Sums of squares for a spin-½ chain with XXX, XXZ, XX and ZX terms

Each site n ∈ ℤ has a spin ½, with Pauli matrices Xₙ, Yₙ, Zₙ, and

H = Σₙ [−XₙXₙ₊₁Xₙ₊₂ − 0.5 XₙXₙ₊₁Zₙ₊₂ + 0.5 XₙXₙ₊₁ + 1.5 ZₙXₙ₊₁].

Bound the ground-state energy per site, e, by writing H as a constant plus squares.

Bounds are rounded outwards (lower ones down, upper ones up), but values after ≈ are rounded to the nearest. Gaps come from the printed numbers.

Term by term, e ≥ −3.5. Anticommuting terms do better, with a term shared among its translates where that helps: (−X₁X₂X₃ + 0.75Z₁X₂ + 0.75Z₂X₃)² = 2.125 and (−0.25X₁X₂Z₃ − 0.25X₂X₃Z₄ + 0.5X₃X₄)² = 0.375, so e ≥ −√2.125 − √0.375 ≥ −2.071.

A square A†A has a nonnegative mean, and a Pauli string's lies in [−1, 1]. Write ≃ for equality once summed over translates.
A = 7 + X₁X₂ + 4Z₁X₂ − X₂X₃ − 4X₁X₂X₃ − 4X₁X₂Z₃ has A†A = 99 + 8X₁ − 8X₃ − 8Z₃ + 14X₁X₂ + 56Z₁X₂ − 14X₂X₃ − 2X₁X₃ − 8Z₁X₃ − 56X₁X₂X₃ − 56X₁X₂Z₃ ≃ 99 − 8Z₁ + 56Z₁X₂ − 2X₁X₃ − 8Z₁X₃ − 56X₁X₂X₃ − 56X₁X₂Z₃.
B = 6 + X₂ + 2X₁X₂ + 3Z₁X₂ + X₂X₃ + 3Z₂X₃ − 3X₁X₂X₃ has B†B = 69 − 2X₁ + 6Z₁ + 12X₂ − 10X₃ + 24X₁X₂ + 36Z₁X₂ + 12X₂X₃ + 36Z₂X₃ − 2X₁X₃ + 6Z₁X₃ − 36X₁X₂X₃ ≃ 69 + 6Z₁ + 36X₁X₂ + 72Z₁X₂ − 2X₁X₃ + 6Z₁X₃ − 36X₁X₂X₃.
The summand of H is then ≃ (1/112) A†A + (1/72) B†B − 619/336 − (1/84) Z₁ + (23/504) X₁X₃ − (1/84) Z₁X₃, so e ≥ −619/336 − 1/84 − 23/504 − 1/84 = −1927/1008 ≈ −1.9117.

A better choice:
C = 11 − Z₁Z₂ + 2X₂X₃ + 6Z₂X₃ + 3Z₃X₄ − 6X₂X₃X₄ − 4X₂X₃Z₄ has C†C = 223 − 24X₄ − 16Z₄ − 22Z₁Z₂ + 44X₂X₃ + 132Z₂X₃ + 66Z₃X₄ − 12Z₁X₃ − 132X₂X₃X₄ − 88X₂X₃Z₄ − 24X₂Y₃Y₄ − 6Z₁Z₂Z₃X₄ ≃ 223 − 24X₁ − 16Z₁ + 44X₁X₂ + 198Z₁X₂ − 22Z₁Z₂ − 12Z₁X₃ − 132X₁X₂X₃ − 88X₁X₂Z₃ − 24X₁Y₂Y₃ − 6Z₁Z₂Z₃X₄.
D = 5 + 2X₃ − 7iY₃ − 9iX₁Y₂ − 2Z₁Z₂ + 7Z₂X₃ + 3X₃X₄ − Z₃X₄ has D†D = 222 + 28Z₂ + 20X₃ + 28Z₃ + 12X₄ − 20Z₁Z₂ + 70Z₂X₃ + 98Z₂Z₃ + 44X₃X₄ + 32Z₃X₄ − 28Z₁X₃ + 42Z₂X₄ − 126X₁X₂X₃ + 126X₁Y₂Y₃ − 8Z₁Z₂X₃ − 12Z₁Z₂X₃X₄ + 4Z₁Z₂Z₃X₄ ≃ 222 + 32X₁ + 56Z₁ + 44X₁X₂ + 102Z₁X₂ + 78Z₁Z₂ + 14Z₁X₃ − 126X₁X₂X₃ + 126X₁Y₂Y₃ − 8Z₁Z₂X₃ − 12Z₁Z₂X₃X₄ + 4Z₁Z₂Z₃X₄.
E = 9 + 3X₃ + Z₁Z₂ + 3X₂X₃ + 3Z₂X₃ + 3X₃X₄ + 5Z₃X₄ − 3X₂X₃X₄ has E†E = 152 + 18Z₂ + 54X₃ + 18Z₁Z₂ + 54X₂X₃ + 54Z₂X₃ + 54X₃X₄ + 90Z₃X₄ + 6Z₁X₃ + 18Z₂X₄ + 6Z₁Z₂X₃ − 54X₂X₃X₄ + 6Z₁Z₂X₃X₄ + 10Z₁Z₂Z₃X₄ ≃ 152 + 54X₁ + 18Z₁ + 108X₁X₂ + 144Z₁X₂ + 18Z₁Z₂ + 24Z₁X₃ − 54X₁X₂X₃ + 6Z₁Z₂X₃ + 6Z₁Z₂X₃X₄ + 10Z₁Z₂Z₃X₄.
The summand of H is then ≃ 0.00566 C†C + 0.00108 D†D + 0.00188 E†E − 1.7877 − 0.00024 X₁ − 0.00376 Z₁ + 0.0004 X₁X₂ − 0.00156 Z₁X₂ + 0.00644 Z₁Z₂ + 0.00768 Z₁X₃ − 0.01528 X₁X₂X₃ − 0.00192 X₁X₂Z₃ − 0.00024 X₁Y₂Y₃ − 0.00264 Z₁Z₂X₃ + 0.00168 Z₁Z₂X₃X₄ + 0.01084 Z₁Z₂Z₃X₄, so e ≥ −1.84038, after subtracting the sizes of the leftover strings.

Matrix-product states of bond dimension χ give e ≤ −1.5705 (χ = 2) and −1.5734 (χ = 4 to 32). From its unrounded means, the best has ⟨C†C⟩ = 23.3, ⟨D†D⟩ = 60 and ⟨E†E⟩ = 15. With their weights these contribute 0.132 + 0.065 + 0.028 = 0.225 to its excess of about 0.267 over −1.84038, and the leftover strings the rest. The best product state found has −1.5368, which puts the correlation energy at about 0.0366. Gaps to −1.5734 below are fractions of that.

A semidefinite program finds the best squares built from all strings, of limited length, in a window of sites, with leftover terms of H bounded by their size:

most factors | most sites spanned | window | strings | e ≥ | gap | time
1 | 1 | 4 | 13 | −3.082 | 41× | 0.01 s
1 | 1 | 12 | 37 | −3.082 | 41× | 0.02 s
2 | 2 | 4 | 40 | −1.682 | 297% | 0.02 s
2 | 2 | 10 | 112 | −1.647 | 201% | 0.4 s
2 | 3 | 6 | 100 | −1.598 | 67% | 0.3 s
3 | 3 | 4 | 112 | −1.638 | 177% | 0.2 s
3 | 3 | 6 | 208 | −1.5800 | 18% | 3 s
2 | 3 | 10 | 184 | −1.594 | 56% | 3 s

So −1.5800 ≤ e ≤ −1.5734. The lower bound comes from the row (3, 3, 6), by a separate certificate that is not printed. The row (2, 3, 6) falls from −1.598 to −1.612 when the squares may not use Xₙ anywhere, −1.606 without XₙXₙ₊₁, −1.605 without Zₙ, −1.605 without XₙXₙ₊₂, −1.604 without YₙXₙ₊₁, −1.603 without Yₙ, −1.60201 without XₙZₙ₊₁ and −1.601 without XₙYₙ₊₁. Other strings, which it uses no more than these, were not tested.

uncertified mean | best row's optimum | trial state
XₙXₙ₊₁Xₙ₊₂ | 0.671 | 0.692
XₙXₙ₊₁Zₙ₊₂ | 0.287 | 0.266
XₙXₙ₊₁ | −0.263 | −0.270
ZₙXₙ₊₁ | −0.423 | −0.409
Xₙ | −0.269 | −0.277
Zₙ | 0.036 | 0.034
ZₙZₙ₊₁ | 0.037 | 0.014
ZₙXₙ₊₂ | 0.113 | 0.122
XₙYₙ₊₁Yₙ₊₂ | −0.186 | −0.141